A Delsarte–Yudin test of the cross-polytope in 15 dimensions as a ground state of exp(−2r²) on S¹⁴

N = 30 classical particles lie on the unit sphere in ℝ¹⁵, and r is the chord between two. The energy E sums exp(−2r²) over all 435 pairs, and E₀ is its minimum. The candidate is the vectors in ℝ¹⁵ with 1 entry ±1 and any others 0, normalized.

Bounds are rounded outwards (lower ones down, upper ones up).

A vector that shares j nonzero positions with a given one, i of them with the opposite sign, can be chosen in C(1, j) C(j, i) C(14, 1 − j) 2^(1 − j) ways, and the inner product is j − 2i.

With t = x·y = 1 − r²/2, a pair has f(t) = exp(4t − 4). The zonal polynomials of S¹⁴ are P₁ = t, P₂ = (15t² − 1)/14, P₃ = (17t³ − 3t)/14, P₄ = (323t⁴ − 102t² + 3)/224, … Decimals are calculated from unrounded values, and then rounded.
t | partners n | f | P₂ | P₃ | P₄
−1 | 1 | 0.0003354626 | 1 | −1 | 1
0 | 28 | 0.01831564 | −1/14 | 0 | 3/224
So E/N = ½ Σ n f = 0.2565867. The candidate's structure factors S_k = 1 + Σ n P_k are S₁ = 0, S₂ = 0, S₃ = 0, S₄ = 19/8, so it's a 3-design. Any configuration's S_k are sums of squares, and for h = Σ c_k P_k,
2E/N = 30c₀ − h(1) + Σ n (f − h) + Σ_(k≥1) c_k S_k.
A bound needs h ≤ f and c₁, c₂, … ≥ 0.

Equality needs h to touch f at each of the candidate's values of t, tangentially except at −1. That takes degree 2, which the design's strength covers. The divided differences of f at −1, 0, 0 are
order 0: 0.0003354626, 0.01831564, 0.01831564
order 1: 0.01798018, 0.07326256
order 2: 0.05528238
Newton's products expand as
t + 1 = 1 + P₁
(t + 1)t = 1/15 + P₁ + (14/15) P₂
So h = 0.02200113 + 0.07326256 P₁ + 0.05159689 P₂. The slack f − h = (t + 1)t² f⁽³⁾(ξ)/6 is nonnegative, like every derivative of f.

Hence E₀/N ≥ (30c₀ − h(1))/2 ≈ (30 × 0.02200113 − 0.1468606)/2. Both slack sums vanish exactly on the candidate, so it is a ground state, and 0.256586 ≤ E₀/N ≤ 0.256587. Newton's products have no negative coefficient on P₁, P₂, …, so the proof works for every f with nonnegative derivatives: the candidate is universally optimal in Cohn and Kumar's sense.

Lower degrees give 0.231 (degree 1, contacts at −0.034).